Bounds on the spin states of a dimer of edge-sharing t₂g ions with four electrons

The cluster has six orbitals and four electrons, with model parameters in eV:
- ions A and B: orbitals xz, yz and xy at ε = 0, with xz and yz raised by 0.5; U = 4, J = 0.8
Each atom has Σ εᵢnᵢ + U Σ nᵢ↑nᵢ↓, plus Kanamori's (U − 5J/2)nᵢnⱼ − 2J Sᵢ·Sⱼ + J(c†ᵢ↑c†ᵢ↓cⱼ↓cⱼ↑ + h.c.) for each pair of its orbitals. The hopping −t Σσ (c†ᵢσ cⱼσ + h.c.) has t = 1.4 for A(xy)–B(xy); t = −0.2 for A(xz)–B(yz) and A(yz)–B(xz).

E(S) is this finite model's lowest energy with total spin S, measured from 4.2 eV, the rounded minimum without hopping. Which spin is lowest, and how much of the Hilbert space does a proof need?

Bounds are rounded outwards (lower ones down, upper ones up, after a tiny safety margin that can shift even round values). Differences and percentages come from the printed numbers.

Write n(s) for an atom with n electrons and spin s. The atomic multiplets used below are
- A and B: 0(0) at 0; 1(1/2) at 0 and 0.5; 2(1) at 2.1 and 2.6; 2(0) at 3.454, 3.7 and 4.2; 3(3/2) at 5.8; 3(1/2) at 8.057, 8.2, 9.8 and 9.943; 4(1) at 14.6

Sort the states of spin S into classes by the multiplet on each atom, merging classes that differ by a symmetry of the bond pattern. If a state's parts have lengths xₖ, then ⟨H⟩ ≥ Σ fₖxₖ² − 2Σ τₖₗxₖxₗ, where fₖ is class k's atomic energy and τₖₗ, for l < k, is the norm of the hopping between two classes. So this comparison matrix's lowest eigenvalue bounds E(S) from below. H also conserves the parity of the electron count in each of {A(xz), B(yz)}, {A(yz), B(xz)} and {A(xy), B(xy)}, so each parity sector can have its own matrix, and E(S) is at least the least of their bounds. Numerically a lowest state lies in (even, even, even) for S = 0, (odd, odd, even) for S = 1 and (even, odd, odd) for S = 2. There the matrix has 16 classes for S = 0, 10 classes for S = 1 and two classes for S = 2, of which the table lists the main ones.

class | A B | f | τ to earlier rows, S = 0 | τ to earlier rows, S = 1 | τ to earlier rows, S = 2 | x² at the bound, S = 0 | true weight
1 | 2(1) 2(1) | 0 | – | – | no such state | 0.779 | 0.799
2 | 2(1) 2(1) | 0.5 | no such state | no such state | – | – | –
3 | 2(1) 2(1) | 1 | – | no such state | no such state | 0.005 | <10⁻⁵
4 | 2(1) 2(0) | 1.6 | no such state | – | no such state | – | –
5 | 3(3/2) 1(1/2) | 1.6 | no such state | 0.231 to 1, 0.231 to 4 | no such state | – | –
6 | 2(1) 2(0) | 1.854 | no such state | 1.46 to 5 | no such state | – | –
7 | 3(3/2) 1(1/2) | 2.1 | no such state | no such state | 1.60 to 2 | – | –
8 | 2(0) 2(0) | 3.2 | – | no such state | no such state | 0.019 | 0.018
9 | 2(0) 2(0) | 3.454 | – | no such state | no such state | 0.005 | 0.004
10 | 3(1/2) 1(1/2) | 4 | 0.346 to 1, 0.200 to 8, 1.78 to 9 | 0.283 to 1, 0.327 to 4, 1.03 to 6 | no such state | 0.010 | 0.010
11 | 3(1/2) 1(1/2) | 4.357 | 2.12 to 1, 0.237 to 3, 1.22 to 8, 0.307 to 9 | 1.73 to 1, 1.73 to 4, 0.307 to 6 | no such state | 0.145 | 0.144
12 | 3(1/2) 1(1/2) | 5.6 | 0.346 to 1, 0.200 to 8 | no such state | no such state | 0.006 | <10⁻⁵
13 | 3(1/2) 1(1/2) | 6.243 | 1.18 to 1, 0.428 to 3, 0.679 to 8, 0.123 to 9 | 0.960 to 1, 0.960 to 4, 0.123 to 6 | no such state | 0.026 | 0.024
14 | 4(1) 0(0) | 10.4 | no such state | 1.62 to 5, 1.14 to 10, 0.247 to 11, 0.137 to 13 | no such state | – | –
the rest | … | … | … | … | … | 0.005 | 0.0009

With their entries unrounded, the whole matrices' lowest eigenvalues are at least −1.201, −1.122 and −0.489. Next, keep all states below a cut in f. Alone they give an upper bound. Keeping their coupling to the rest, whose own block is replaced by floors from its comparison matrix, gives a lower bound. For S = 0 the cuts keep 8, 14, 76 and 93 of 105 states. The last row is a verified diagonalization, and the others took 0.4 s in all.

method | E(0) | E(1) | E(2)
classes by charge alone | ≥ −1.643 | ≥ −2.351 | ≥ −0.989
classes by multiplet | ≥ −1.205 | ≥ −1.144 | ≥ −0.489
classes by multiplet and parity | ≥ −1.201 | ≥ −1.122 | ≥ −0.489
cut at 1 eV | [−1.201, 0.001] | [−1.122, 0.001] | [−0.489, 0.001]
cut at 3 eV | [−1.201, 0.001] | [−1.075, −0.093] | [−0.489, −0.488]
cut at 6 eV | [−1.147, −0.951] | [−1.069, −0.871] | [−0.489, −0.488]
cut at 10 eV | [−1.143, −1.135] | [−1.069, −1.041] | [−0.489, −0.488]
all states | [−1.1428, −1.1427] | [−1.0687, −1.0686] | [−0.4889, −0.4888]

For S = 0 the multiplet bound in the sector shown misses the last row's upper end by 0.0583 eV, or 5.1% of |E(0)|, which measures the gain from hopping. Making the true state's couplings between classes all negative changes nothing, so the slack comes from its parts not attaining the norms and floors. The ground state is a singlet, and the triplet is 74.0 to 74.2 meV higher. Given its upper bound, the rows down to classes by multiplet and parity already exclude the other spins shown. Successive intervals from S = 0 are in the ratio 1 : 7.82, where a Heisenberg coupling gives 1 : 2 and pure double exchange gives equal ones.

With every hopping scaled, the bound by multiplet and parity and a numerical eigenvector give these brackets.

factor | E(0) | E(1) | E(2) | width/|E(0)|
0.25 | [−0.0813, −0.0796] | [−0.0573, −0.0562] | [−0.00623, −0.00622] | 2.1%
0.5 | [−0.3207, −0.3114] | [−0.2477, −0.2406] | [−0.02463, −0.02462] | 3.0%
1.5 | [−2.435, −2.285] | [−2.432, −2.311] | [−1.22983, −1.22982] | 6.6%
2 | [−3.860, −3.589] | [−3.899, −3.713] | [−1.99849, −1.99848] | 7.6%